Frustrating spins 5/2 on a triangle with a dangling site

All 4 sites have spin s = 5/2. H = Σ J Sᵢ·Sⱼ over 4 bonds:
J = 2 on 1–2, 2–3
J = −1 on 3–4
J = x on 1–3
As x rises from 0, bound the first point x* at which the ground state's total spin changes.

Bounds are rounded outwards (lower ones down, upper ones up), and the intercepts and slopes of the states' lines are rounded up. Percentages come from the printed bounds.

Write H = A + xB. For x ≤ 0, Lieb–Mattis applies to the sublattices {1,3,4} and {2}, of spins 3×5/2 = 15/2 and 5/2, so S = 5. Let E be the lowest energy with S = 5, and F that of the other 10 sectors. Certified diagonalization (<0.1 s) gives, at x = 0:
S | multiplets | energy ≥ | slope ⟨B⟩ ≤
1 | 15 | −24.261 | 5.177
2 | 21 | −26.903 | 3.979
3 | 24 | −29.931 | 3.906
4 | 24 | −32.895 | 4.831
5 | 21 | −35.715 | 6.233
6 | 15 | −28.519 | 6.223
7 | 10 | −19.539 | 6.221
8 | 6 | −8.696 | 6.226
The 3 sectors left out have energy ≥ −22.763.

Split B into solvable pieces:
  S₁·S₃ ≥ −(5/2)×(5/2 + 1) = −8.75
So B ≥ −8.75. By Weyl, F ≥ −32.895 − 8.75x while E's state at x = 0 gives E ≤ −35.714 + 6.233x, so x* ≥ 2.819/14.983 ≥ 0.188.

E and F are concave, so they lie above their chords and below their states' lines ⟨A⟩ + x⟨B⟩. The spin holds while one of E's lines is under F's chords, and has changed once one of F's lines is under E's chords. A coarse scan first finds the spin changed at x = 1.5, so start there.
x = 1.5: E ≥ −26.42 with line −35.542 + 6.083x, and F ≥ −29.234 (S = 3) with line −26.254 − 1.986x.
  −35.714 + 6.233x minus F's chord is −2.819 at 0 and 2.8695 at 1.5, so x* ≥ 1.5×2.819/5.6885 ≥ 0.74.
  −26.254 − 1.986x minus E's chord is 9.461 at 0 and −2.813 at 1.5, so x* ≤ 1.5×9.461/12.274 ≤ 1.16.
x = 1: E ≥ −29.496 with line −35.688 + 6.193x, and F ≥ −29.387 (S = 4) with line −31.626 + 2.24x.
  [0, 1] is safe: at worst, at 1, −29.495 < −29.387.
  −35.688 + 6.193x minus F's chord is −0.108 at 1 and 2.8355 at 1.5, so x* ≥ 1 + 0.5×0.108/2.9435 ≥ 1.0183.
  −31.626 + 2.24x minus E's chord is 0.11 at 1 and −1.846 at 1.5, so x* ≤ 1 + 0.5×0.11/1.956 ≤ 1.0282.
x = 1.035: E ≥ −29.2791 with line −35.6849 + 6.1894x, and F ≥ −29.3098 (S = 4) with line −31.5595 + 2.1738x.
  −35.6849 + 6.1894x minus F's chord is −0.1085 at 1 and 0.030929 at 1.035, so x* ≥ 1 + 0.035×0.1085/0.139429 ≥ 1.0272.
  −31.5595 + 2.1738x minus E's chord is 0.1103 at 1 and −0.030517 at 1.035, so x* ≤ 1 + 0.035×0.1103/0.140817 ≤ 1.0275.

So 1.0272 ≤ x* ≤ 1.0275. The width is 0.029% of the lower end, and Weyl's bound reached 18% of that end. To first order in x, S = 4 would cross at (−32.895 + 35.715)/(6.233 − 4.831) ≈ 2.01. Classical spins start to cant near 1.00. Further diagonalization finds a ground state with S = 4 at x = 1.03; S = 3 at x = 1.5; S = 2 or 3 (tied to rounding) at x = 2; S = 2 at x = 3 and 5; S = 3 at x = 10.